A Peierls distortion of the attractive Hubbard model on the distorted diamond chain at n = 2/3

Spin-½ electrons move on an infinite one-dimensional lattice with sites A, B and C in each cell. Each cell's bonds, with the far end's cell offset in brackets, are of two types:
  α (strong sides): A–B, C–A(1), with t = 1
  β (weak sides): A–C, B–A(1), with t = 0.7
Coordination numbers are 4 for A, and 2 for B and C.

  H = −Σ_bonds t T_ij + Σ_sites U d_i,

with T_ij = Σ_σ (c†_iσ c_jσ + h.c.), n_i = n_i↑ + n_i↓ and d_i = n_i↑ n_i↓. Here U = −8. There are n = 2/3 electrons per site, or 2 per cell, and e is the ground-state energy per site. A static distortion multiplies t by 1 + u on A–B, and by 1 − u on C–A(1), at an elastic cost Ku² per site, with |u| ≤ 1. For which K does the minimum of Φ = e(u) + Ku² provably lie at u ≠ 0, and where?

Bounds on e, Φ and |u| are rounded outwards (lower ones down, upper ones up), and the limits on K down. Gaps come from the printed numbers.

Lower bounds come from Anderson's argument. In a symmetry-averaged state equivalent terms have equal means, so one cell of H − μ Σ n_i has the same mean as any cluster operator h with the same total coefficient for each type of term. That mean is at least the lowest level of h over all particle numbers. The equivalent sites are B ~ C. At u ≠ 0 only the symmetries that keep the distortion count, so some types split. The coefficients are optimized on the sites A0 B0 C0 A1, and then on A0 B0 C0 A1 B1 C1 A2, there with T_ij and S_i·S_j allowed on further pairs (S_i the spin at i), in 2 s a point. Sites are named by position, so B1 is site B of cell 1. Upper bounds are from matrix-product states of bond dimension up to 56. The gap between the two is given relative to the energy 0.2922 that the undistorted trial state gains over uncorrelated sites, filled at random so as to minimize just the on-site terms. At u = 0 these have energy −2.6667.

At u = 0, with sites numbered from 1 as listed, the coefficients on four sites, at μ = −4.31, round to
  h = −2(T_12 + T_34)/2 − 1.4(T_13 + T_24)/2 − 8(d_1 + d_4)/2 − 16(d_2 + d_3)/2 + 4.31(n_1 + n_4)/2 + 8.62(n_2 + n_3)/2.
With 0, 1, 2, … electrons the lowest levels are about 0.00, 1.22, −0.528, 0.98, −0.531, 1.63, 0.40, 2.69, 1.86. The proved minimum gives e ≥ [−0.5314 − 4.31 × 2]/3 ≥ −3.0505. A separate certificate, not shown, has less rounded coefficients, and its own minimum over all particle numbers gives −3.0502.

At u = 0.5, the coefficients on four sites, at μ = −4.21, round to
  h = −1.5 T_12 − 0.5 T_34 − 0.7 T_13 − 0.7 T_24 − 8.12 d_1 + 0.12 d_4 − 8 d_2 − 8 d_3 + 4.23 n_1 − 0.02 n_4 + 4.21 n_2 + 4.21 n_3.
The levels are about 0.00, −0.21, −0.884, −0.883, −0.886, −0.46, −0.35, 0.95, 1.26. The proved minimum gives e ≥ [−0.8864 − 4.21 × 2]/3 ≥ −3.1022. A separate certificate with less rounded coefficients gives −3.1019.

The table's other lower bounds, including all those on 7 sites, come from separate certificates that are not shown. Unless stated otherwise, what follows uses the better lower bound in each row.
u | lower bound, 4 sites | lower bound, 7 sites | upper bound | gap
0 | −3.0502 | −2.9640 | −2.9589 | 1.7%
0.1 | −3.0521 | −2.9684 | – | –
0.2 | −3.0577 | −2.9816 | −2.9774 | 1.4%
0.3 | −3.0673 | −3.0023 | −2.9987 | 1.2%
0.4 | −3.0810 | −3.0289 | −3.0258 | 1.1%
0.5 | −3.1019 | −3.0602 | −3.0575 | 0.92%
0.6 | −3.1296 | −3.0952 | −3.0929 | 0.79%
0.8 | −3.2008 | −3.1742 | −3.1724 | 0.62%
1 | −3.2876 | −3.2634 | – | –

The lattice distorts if some trial state has Φ below the lower bound at u = 0:
  u = 0.2: (−2.9640 + 2.9774)/0.2² proves it for K < 0.335
  u = 0.3: (−2.9640 + 2.9987)/0.3² proves it for K < 0.385
  u = 0.4: (−2.9640 + 3.0258)/0.4² proves it for K < 0.386
  u = 0.5: (−2.9640 + 3.0575)/0.5² proves it for K < 0.374
  u = 0.6: (−2.9640 + 3.0929)/0.6² proves it for K < 0.358
  u = 0.8: (−2.9640 + 3.1724)/0.8² proves it for K < 0.325
So u ≠ 0 for every K < 0.386. The bound from four sites would reach K < 0.190. If the trial energy at u = 0 were exact, the limit would be 0.462.

A symmetry reverses u, and e is concave in u since H is linear in it. So between grid points e lies above the chords of the lower bounds. At K = 0.31 the best trial state has Φ ≤ −3.0929 + 0.31 × 0.6² ≤ −2.9813.
range of u | slope of the chord | Φ is at least | verdict
0 to 0.1 | −0.044 | −2.9656 | excluded
0.1 to 0.2 | −0.132 | −2.9692 | excluded
0.2 to 0.3 | −0.207 | −2.9744 | excluded
0.3 to 0.4 | −0.266 | −2.9793 | excluded
0.4 to 0.5 | −0.313 | −2.9827 | possible
0.5 to 0.6 | −0.35 | −2.9840 | possible
0.6 to 0.8 | −0.395 | −2.9841 | possible
0.8 to 1 | −0.446 | −2.9758 | excluded
Solving for the crossings, and rounding outwards, leaves 0.43 ≤ |u| ≤ 0.74.

At K = 0.21, u = 0.8 gives Φ ≤ −3.0380, which leaves 0.77 ≤ |u| ≤ 1. At K = 0.6, u = 0 gives Φ ≤ −2.9589, which leaves |u| ≤ 0.19. At K = 2, u = 0 gives Φ ≤ −2.9589, which leaves |u| ≤ 0.07.